LiH₃⁵⁺ as a rectangle: a lower bound from the local energy, built term by term

An electron moves around these fixed nuclei, with positions (x, y, z) in bohr:
  1: charge 3 at (0.047, 0.033, 0)
  2: charge 1 at (0.047, −0.467, 0)
  3: charge 1 at (−0.653, 0.033, 0)
  4: charge 1 at (−0.653, −0.467, 0)
E is the ground-state energy. In atomic units, without the constant repulsion between the nuclei, H = −∇²/2 + V, where V is the sum over the nuclei of −(charge)/(distance from the nucleus). Write Δ for ∇².
A variational calculation with many Gaussians gives E ≈ −9.114 (computed). The task is to prove a lower bound without a basis set.

Terms that are alike share a coefficient, and are written as sums:
  Σ is over all the nuclei
  Σ_A is over nucleus 1
  Σ_B is over nucleus 2
  Σ_C is over nucleus 3
  Σ_D is over nucleus 4
  Σ_K is over the pair (1, 2), 0.50 apart
  Σ_L is over the pair (3, 4), 0.50 apart
  Σ_M is over the pair (1, 3), 0.70 apart
  Σ_N is over the pair (2, 4), 0.70 apart
  Σ_O is over the pair (1, 4), 0.86 apart
  Σ_P is over the pair (2, 3), 0.86 apart
Inside a sum, a is the electron's distance from the first nucleus and b from the second. So |∇a| = 1 and Δa = 2/a, and c = ∇a·∇b is the cosine of the angle between the directions to the two nuclei. Also r² = x² + y² + z².

The local energy of φ = exp(−S) is
  W = Hφ/φ = V + ΔS/2 − |∇S|²/2.
For any state ψ, integration by parts gives ⟨ψ|H − W|ψ⟩ = ∫|∇ψ − ψ∇φ/φ|²/2 ≥ 0, so E ≥ inf W (Barta's inequality). Here S must be finite inside the region. It may have cusps, but no kink across a surface, which would add a delta function to W. W is concave in the coefficients of S, so optimizing them is a convex problem with one constraint for each configuration, and only a few constraints are active. Adding a multiple of f to S changes W at the rate Δf/2 − ∇S·∇f. It can raise the best bound by at most its coefficient times the sum of these rates, weighted by the active constraints' Lagrange multipliers. Limits are for ε → 0⁺. Where W diverges, the constraint is that its leading coefficient is not negative, and the rates are those of that coefficient. The rates use the printed coefficients. Multipliers and optimized values are only computed. The multipliers add up to 1, apart from those where W diverges, and negligible ones are left out. “Proved” means that W ≥ the bound was verified for all configurations by interval arithmetic on boxes, with 1/r as a coordinate far away, and with each pole bounded through its coefficient. Proved bounds are rounded down, and the gaps and their percentages come from the bounds and E as printed.

Start with S = α Σ_A(a) + β Σ_B(a) + γ Σ_C(a) + δ Σ_D(a), a product of orbitals on all the nuclei. W's poles at the nuclei must not be negative, so α ≥ 3, β ≥ 1, γ ≥ 1 and δ ≥ 1. But far away all the ∇a are parallel, so |∇S|² tends to at least 36, and the best bound is only −18. S needs each cusp only near its own nucleus.

Each new term comes from a scan of simple ones, with additive constants sized from the variational calculation. Every candidate in turn is added, with all the coefficients roughly optimized, and one is picked by how close its bound comes to the computed E, with a penalty for a long formula. The other candidates shown are sampled afterwards, favouring those that gain, but leaving out any that beat it or nearly tie. Pairs of the candidates shown are tried too, though some may be skipped. A pair is kept only if it looks clearly better than those tried that include the term picked and have no tiny coefficient. The search also tries dropping a term that it added earlier, or changing any additive constant in it. These tries are reported only when they are adopted.

Round 1. About 420 candidates are tried for a term ηf, including these:
  f = Σ_D(a²/(0.5 + a)), Δf = Σ_D(6/(0.5 + a) − 6a/(0.5 + a)² + 2a²/(0.5 + a)³).
  f = ln(5 Σ_A(exp(−2.5a)) + Σ_B(exp(−2.5a)) + Σ_C(exp(−2.5a)) + Σ_D(exp(−2.5a))).
  f = Σ_N((a − b)³), Δf = Σ_N(−6a²/b + 30a + 6b²/a − 30b − 12ac + 12bc).
  f = Σ_N(ln(a² + b²)), Δf = Σ_N(12/(a² + b²) − 4a²/(a² + b²)² − 4b²/(a² + b²)² − 8abc/(a² + b²)²).
With all the coefficients optimized again:
  f | best η | bound
  Σ_D(a²/(0.5 + a)) | −0.38 | −16.19
  ln(5 Σ_A(exp(−2.5a)) + Σ_B(exp(−2.5a)) + Σ_C(exp(−2.5a)) + Σ_D(exp(−2.5a))) | −0.91 | −9.40
  Σ_N((a − b)³) | no gain (meaning under about 1% of what is left to gain)
  Σ_N(ln(a² + b²)) | no gain
Keep ln(5 Σ_A(exp(−2.5a)) + Σ_B(exp(−2.5a)) + Σ_C(exp(−2.5a)) + Σ_D(exp(−2.5a))), so that S = α Σ_A(a) + β Σ_B(a) + γ Σ_C(a) + δ Σ_D(a) + η ln(5 Σ_A(exp(−2.5a)) + Σ_B(exp(−2.5a)) + Σ_C(exp(−2.5a)) + Σ_D(exp(−2.5a))).
With η = −0.9, δ = 0.19, γ = 0.1, β = 0.22 and α = 1.1, E ≥ −9.42 is proved, which leaves a gap of 0.31 to the computed E.
At the optimum, the active constraints are:
  (1) (−0.1, −0.4, 0.25), 0.30 from nucleus 2: multiplier 0.41
  (2) (0.17, 0.19, 0), 0.20 from nucleus 1: multiplier 0.35
  (3) (−0.37, 0.01, 0.27), 0.39 from nucleus 3: multiplier 0.24

Round 2. About 380 candidates are tried for a term ζf, including these:
  f = ln(0.05 + r²), Δf = 6/(0.05 + r²) − 4r²/(0.05 + r²)².
  f = Σ_M(ab/(a + b)), Δf = Σ_M(2a/(b(a + b)) + 2b/(a(a + b)) + 2c/(a + b) − 2a(2 + c)/(a + b)² − 2b(2 + c)/(a + b)² + 4ab(1 + c)/(a + b)³).
  f = Σ_P(b/(0.5 + a)), Δf = Σ_P(2/(b(0.5 + a)) − 2b/(a(0.5 + a)²) − 2c/(0.5 + a)² + 2b/(0.5 + a)³).
  f = Σ_O((a − b)²), Δf = Σ_O(12 − 4a/b − 4b/a − 4c).
  f = ln(Σ(1/(0.2 + a)⁴)), for which, with m for the sum, ∇m = Σ((−4/(0.2 + a)⁵)∇a), Δm = Σ(20/(0.2 + a)⁶ − 8/(a(0.2 + a)⁵)) and Δf = Δm/m − |∇m|²/m².
  f = ln(Σ(1/(1 + a²))), for which, with m for the sum, ∇m = Σ((−2a/(1 + a²)²)∇a), Δm = Σ(8a²/(1 + a²)³ − 6/(1 + a²)²) and Δf = Δm/m − |∇m|²/m².
One more from the sample is left out, because its weighted sum of rates is unreliable.
With all the coefficients optimized again:
  f | rates at (1), (2), (3) | weighted sum | best ζ | bound
  ln(0.05 + r²) | −4.9, −0.43, −4.3 | −3.2 | −0.039 | −9.304
  Σ_M(ab/(a + b)) | −0.57, 0.31, −0.041 | −0.14 | −0.097 | −9.397
  Σ_P(b/(0.5 + a)) | −0.56, −0.029, 2.7 | 0.41 | 0.014 | −9.397
  Σ_O((a − b)²) | 2.7, −6.7, 2.8 | −0.57 | −0.066 | −9.378
  ln(Σ(1/(0.2 + a)⁴)) | 5.5, 2.3, 7.5 | 4.9 | 0.0066 | −9.381
  ln(Σ(1/(1 + a²))) | −0.66, 0.79, −0.67 | −0.15 | −0.36 | −9.342
Keep ln(0.05 + r²), so that S = α Σ_A(a) + β Σ_B(a) + γ Σ_C(a) + δ Σ_D(a) + η ln(5 Σ_A(exp(−2.5a)) + Σ_B(exp(−2.5a)) + Σ_C(exp(−2.5a)) + Σ_D(exp(−2.5a))) + ζ ln(0.05 + r²).
With ζ = −0.04, η = −0.9, δ = 0.21, γ = 0.1, β = 0.22 and α = 1.215, E ≥ −9.312 is proved, which leaves a gap of 0.20.
At the optimum, the active constraints are:
  (1) (−0.03, −0.46, 0.31), 0.32 from nucleus 2: multiplier 0.56
  (2) (0.1, 0.2, 0), 0.18 from nucleus 1: multiplier 0.24
  (3) (−0.12, 0.01, 0), 0.17 from nucleus 1: multiplier 0.1
  (4) (−0.35, 0.29, 0), 0.40 from nucleus 3: multiplier 0.1

Round 3. About 380 candidates are tried for a term κf, including these:
  f = x/√(0.05 + r²), Δf = 3r²x/((0.05 + r²)²√(0.05 + r²)) − 5x/((0.05 + r²)√(0.05 + r²)).
  f = x/√(0.5 + r²), Δf = 3r²x/((0.5 + r²)²√(0.5 + r²)) − 5x/((0.5 + r²)√(0.5 + r²)).
  f = ln(Σ(1/(1 + a))), for which, with m for the sum, ∇m = Σ((−1/(1 + a)²)∇a), Δm = Σ(2/(1 + a)³ − 2/(a(1 + a)²)) and Δf = Δm/m − |∇m|²/m².
  f = Σ_L(ln(a + b)), Δf = Σ_L(2/(a(a + b)) + 2/(b(a + b)) − 2(1 + c)/(a + b)²).
  f = Σ_C(a²/(1 + a)), Δf = Σ_C(6/(1 + a) − 6a/(1 + a)² + 2a²/(1 + a)³).
  f = Σ_P(ln(a + b)), Δf = Σ_P(2/(a(a + b)) + 2/(b(a + b)) − 2(1 + c)/(a + b)²).
With all the coefficients optimized again:
  f | rates at (1), (2), (3), (4) | weighted sum | best κ | bound
  x/√(0.05 + r²) | −0.13, −7.0, 24, 3.6 | 1.0 | 0.0066 | −9.299
  x/√(0.5 + r²) | −0.032, −2.1, 4.2, 2.7 | 0.17 | no gain
  ln(Σ(1/(1 + a))) | 0.35, 0.30, −1.7, 0.19 | 0.12 | 0.50 | −9.265
  Σ_L(ln(a + b)) | −1.1, −2.3, 5.0, 0.50 | −0.62 | −0.032 | −9.290
  Σ_C(a²/(1 + a)) | −0.52, −0.31, 2.8, 1.6 | 0.074 | 0.12 | −9.298
  Σ_P(ln(a + b)) | −0.84, −2.5, 4.7, −0.29 | −0.63 | −0.060 | −9.274
Keep ln(Σ(1/(1 + a))), so that S = α Σ_A(a) + β Σ_B(a) + γ Σ_C(a) + δ Σ_D(a) + η ln(5 Σ_A(exp(−2.5a)) + Σ_B(exp(−2.5a)) + Σ_C(exp(−2.5a)) + Σ_D(exp(−2.5a))) + ζ ln(0.05 + r²) + κ ln(Σ(1/(1 + a))).
With κ = 0.5, ζ = −0.037, η = −0.99, δ = 0.22, γ = 0.19, β = 0.3 and α = 1.12, E ≥ −9.271 is proved, which leaves a gap of 0.16.
At the optimum, the active constraints are:
  (1) (−0.4, −0.13, 0.4), 0.50 from nucleus 3: multiplier 0.52
  (2) (0.24, −0.39, 0), 0.21 from nucleus 2: multiplier 0.21
  (3) (0.119, 0.155, 0), 0.14 from nucleus 1: multiplier 0.17
  (4) (−0.1, −0.01, 0), 0.15 from nucleus 1: multiplier 0.08
  (5) (0.9/ε, 0.3/ε, 0.1/ε), far away: multiplier 0.02

Round 4. About 370 candidates are tried for a term νf, including these:
  f = Σ_M(ln(0.5 + (a − b)²)), Δf = Σ_M(4(a − b)/(a(0.5 + (a − b)²)) − 4(a − b)/(b(0.5 + (a − b)²)) + 4(1 − c)/(0.5 + (a − b)²) + 8(a − b)²(c − 1)/(0.5 + (a − b)²)²).
  f = Σ_O((a − b)²/(a + b)²), Δf = Σ_O(4(a − b)/(a(a + b)²) − 4(a − b)/(b(a + b)²) + 4(1 − c)/(a + b)² − 4(a − b)²/(a(a + b)³) − 4(a − b)²/(b(a + b)³) + 12(1 + c)(a − b)²/(a + b)⁴).
  f = ln(Σ_A(exp(−3a)) + Σ_B(exp(−3a)) + 0.7 Σ_C(exp(−3a)) + Σ_D(exp(−3a))).
  f = ln(Σ_A(exp(−2.5a)) + Σ_B(exp(−2.5a)) + Σ_C(exp(−2.5a)) + 0.5 Σ_D(exp(−2.5a))).
With all the coefficients optimized again:
  f | rates at (1), (2), (3), (4), (5) | weighted sum | best ν | bound
  Σ_M(ln(0.5 + (a − b)²)) | 1.9, −1.5, −6.3, 3.1, 0 | −0.15 | no gain
  Σ_O((a − b)²/(a + b)²) | 1.3, 1.3, −3.4, −2.9, 0 | 0.14 | no gain
  ln(Σ_A(exp(−3a)) + Σ_B(exp(−3a)) + 0.7 Σ_C(exp(−3a)) + Σ_D(exp(−3a))) | 2.6, −3.6, −5.3, −6.9, 13 | −0.60 | −0.098 | −9.236
  ln(Σ_A(exp(−2.5a)) + Σ_B(exp(−2.5a)) + Σ_C(exp(−2.5a)) + 0.5 Σ_D(exp(−2.5a))) | 2.1, −2.7, −3.6, −6.0, 11 | −0.35 | −0.14 | −9.232
Keep ln(Σ_A(exp(−2.5a)) + Σ_B(exp(−2.5a)) + Σ_C(exp(−2.5a)) + 0.5 Σ_D(exp(−2.5a))), so that S = α Σ_A(a) + β Σ_B(a) + γ Σ_C(a) + δ Σ_D(a) + η ln(5 Σ_A(exp(−2.5a)) + Σ_B(exp(−2.5a)) + Σ_C(exp(−2.5a)) + Σ_D(exp(−2.5a))) + ζ ln(0.05 + r²) + κ ln(Σ(1/(1 + a))) + ν ln(Σ_A(exp(−2.5a)) + Σ_B(exp(−2.5a)) + Σ_C(exp(−2.5a)) + 0.5 Σ_D(exp(−2.5a))).
With ν = −0.14, κ = 0.5, ζ = −0.033, η = −0.81, δ = 0.299, γ = 0.097, β = 0.201 and α = 1.321, E ≥ −9.237 is proved, which leaves a gap of 0.12.
At the optimum, the active constraints with the largest multipliers, apart from those where W diverges, are:
  (1) (−0.14, −0.36, 0.35), 0.41 from nucleus 2: multiplier 0.51
  (2) (0.155, 0.188, 0), 0.19 from nucleus 1: multiplier 0.25
  (3) (−0.13, 0.01, 0), 0.18 from nucleus 1: multiplier 0.11
  (4) (−0.25, 0.28, 0), 0.39 from nucleus 1: multiplier 0.09

Round 5. About 350 candidates are tried for a term τf, including these:
  f = ln(Σ(1/(0.2 + a))), for which, with m for the sum, ∇m = Σ((−1/(0.2 + a)²)∇a), Δm = Σ(2/(0.2 + a)³ − 2/(a(0.2 + a)²)) and Δf = Δm/m − |∇m|²/m².
  f = Σ_O(ln(0.05 + ab)), Δf = Σ_O(2a/(b(0.05 + ab)) + 2b/(a(0.05 + ab)) + 2c/(0.05 + ab) − a²/(0.05 + ab)² − b²/(0.05 + ab)² − 2abc/(0.05 + ab)²).
  f = Σ_C(1/(0.5 + a²)), Δf = Σ_C(8a²/(0.5 + a²)³ − 6/(0.5 + a²)²).
  f = Σ_O(1/(0.2 + ab)), Δf = Σ_O(−2a/(b(0.2 + ab)²) − 2b/(a(0.2 + ab)²) − 2c/(0.2 + ab)² + 2a²/(0.2 + ab)³ + 2b²/(0.2 + ab)³ + 4abc/(0.2 + ab)³).
With all the coefficients optimized again:
  f | best τ | bound
  ln(Σ(1/(0.2 + a))) | no gain
  Σ_O(ln(0.05 + ab)) | −0.012 | −9.209
  Σ_C(1/(0.5 + a²)) | 0.019 | −9.229
  Σ_O(1/(0.2 + ab)) | 0.0095 | −9.203
Keep Σ_O(1/(0.2 + ab)), so that S = α Σ_A(a) + β Σ_B(a) + γ Σ_C(a) + δ Σ_D(a) + η ln(5 Σ_A(exp(−2.5a)) + Σ_B(exp(−2.5a)) + Σ_C(exp(−2.5a)) + Σ_D(exp(−2.5a))) + ζ ln(0.05 + r²) + κ ln(Σ(1/(1 + a))) + ν ln(Σ_A(exp(−2.5a)) + Σ_B(exp(−2.5a)) + Σ_C(exp(−2.5a)) + 0.5 Σ_D(exp(−2.5a))) + τ Σ_O(1/(0.2 + ab)).
With τ = 0.009, ν = −0.2, κ = 0.4, ζ = −0.029, η = −0.73, δ = 0.338, γ = 0.047, β = 0.138 and α = 1.395, E ≥ −9.207 is proved, which leaves a gap of 0.093.
At the optimum, the active constraints are:
  (1) (−0.18, −0.24, 0.49), 0.59 from nucleus 2: multiplier 0.49
  (2) (−0.12, 0.5, 0), 0.50 from nucleus 1: multiplier 0.19
  (3) (0.115, 0.11, 0), 0.10 from nucleus 1: multiplier 0.11
  (4) (−0.12, −0.37, 0), 0.19 from nucleus 2: multiplier 0.11
  (5) (−0.12, 0.02, 0), 0.17 from nucleus 1: multiplier 0.1
  (6) (0.047 + ε, −0.467, 0), on nucleus 2: εW → β − 0.918η − 0.358κ − 1.68ν − 1 (to three digits), multiplier 0.35

Round 6. About 340 candidates are tried for a term ξf, including these:
  f = Σ_K(a/(a + b)), Δf = Σ_K(2/(a(a + b)) − 2(2 + c)/(a + b)² − 2a/(b(a + b)²) + 4a(1 + c)/(a + b)³).
  f = Σ_L((a − b)⁴), Δf = Σ_L(8(a − b)³/a − 8(a − b)³/b + 24(1 − c)(a − b)²).
  f = (x³ − 3xy²)/(0.5 + r²)³, Δf = −54x³/(0.5 + r²)⁴ + 162xy²/(0.5 + r²)⁴ + 48r²x³/(0.5 + r²)⁵ − 144r²xy²/(0.5 + r²)⁵.
  f = Σ_N(ln(0.05 + ab)), Δf = Σ_N(2a/(b(0.05 + ab)) + 2b/(a(0.05 + ab)) + 2c/(0.05 + ab) − a²/(0.05 + ab)² − b²/(0.05 + ab)² − 2abc/(0.05 + ab)²).
  f = ln(Σ_A(exp(−6a)) + 0.03 Σ_B(exp(−6a)) + Σ_C(exp(−6a)) + Σ_D(exp(−6a))).
  f = Σ_P(ln(0.05 + ab)), Δf = Σ_P(2a/(b(0.05 + ab)) + 2b/(a(0.05 + ab)) + 2c/(0.05 + ab) − a²/(0.05 + ab)² − b²/(0.05 + ab)² − 2abc/(0.05 + ab)²).
  f = Σ_N(ab/(a + b)), Δf = Σ_N(2a/(b(a + b)) + 2b/(a(a + b)) + 2c/(a + b) − 2a(2 + c)/(a + b)² − 2b(2 + c)/(a + b)² + 4ab(1 + c)/(a + b)³).
With all the coefficients optimized again:
  f | rates at (1), (2), (3), (4), (5), (6) | weighted sum | best ξ | bound
  Σ_K(a/(a + b)) | −0.28, −0.41, 5.1, −5.0, 2.2, −2.0 | −0.68 | −0.018 | −9.196
  Σ_L((a − b)⁴) | 0.00070, −0.25, 0.031, 0.046, 0.083, 0 | −0.030 | no gain
  (x³ − 3xy²)/(0.5 + r²)³ | −0.85, −5.8, 2.2, −7.4, 1.3, 0 | −2.0 | −0.0012 | −9.202
  Σ_N(ln(0.05 + ab)) | −2.9, −5.0, −6.1, 14, 3.1, 14 | 3.7 | 0.00078 | −9.202
  ln(Σ_A(exp(−6a)) + 0.03 Σ_B(exp(−6a)) + Σ_C(exp(−6a)) + Σ_D(exp(−6a))) | 12, 12, −35, 5.0, −14, −1.8 | 2.8 | 0.0096 | −9.182
  Σ_P(ln(0.05 + ab)) | −3.7, −4.4, −5.4, 12, 5.6, 17 | 4.6 | 0.00073 | −9.202
  Σ_N(ab/(a + b)) | −0.44, −1.2, −0.99, 1.9, 0.56, 1.0 | 0.063 | no gain
Keep ln(Σ_A(exp(−6a)) + 0.03 Σ_B(exp(−6a)) + Σ_C(exp(−6a)) + Σ_D(exp(−6a))), so that S = α Σ_A(a) + β Σ_B(a) + γ Σ_C(a) + δ Σ_D(a) + η ln(5 Σ_A(exp(−2.5a)) + Σ_B(exp(−2.5a)) + Σ_C(exp(−2.5a)) + Σ_D(exp(−2.5a))) + ζ ln(0.05 + r²) + κ ln(Σ(1/(1 + a))) + ν ln(Σ_A(exp(−2.5a)) + Σ_B(exp(−2.5a)) + Σ_C(exp(−2.5a)) + 0.5 Σ_D(exp(−2.5a))) + τ Σ_O(1/(0.2 + ab)) + ξ ln(Σ_A(exp(−6a)) + 0.03 Σ_B(exp(−6a)) + Σ_C(exp(−6a)) + Σ_D(exp(−6a))).
With ξ = 0.01, τ = 0.01, ν = −0.23, κ = 0.44, ζ = −0.027, η = −0.727, δ = 0.345, γ = 0.03, β = 0.123 and α = 1.426, E ≥ −9.185 is proved, which leaves a gap of 0.071.

In all, S = 1.426 Σ_A(a) + 0.123 Σ_B(a) + 0.03 Σ_C(a) + 0.345 Σ_D(a) − 0.727 ln(5 Σ_A(exp(−2.5a)) + Σ_B(exp(−2.5a)) + Σ_C(exp(−2.5a)) + Σ_D(exp(−2.5a))) − 0.027 ln(0.05 + r²) + 0.44 ln(Σ(1/(1 + a))) − 0.23 ln(Σ_A(exp(−2.5a)) + Σ_B(exp(−2.5a)) + Σ_C(exp(−2.5a)) + 0.5 Σ_D(exp(−2.5a))) + 0.01 Σ_O(1/(0.2 + ab)) + 0.01 ln(Σ_A(exp(−6a)) + 0.03 Σ_B(exp(−6a)) + Σ_C(exp(−6a)) + Σ_D(exp(−6a)))
gives E ≥ −9.185. The gap is 0.78% of the binding energy, −E.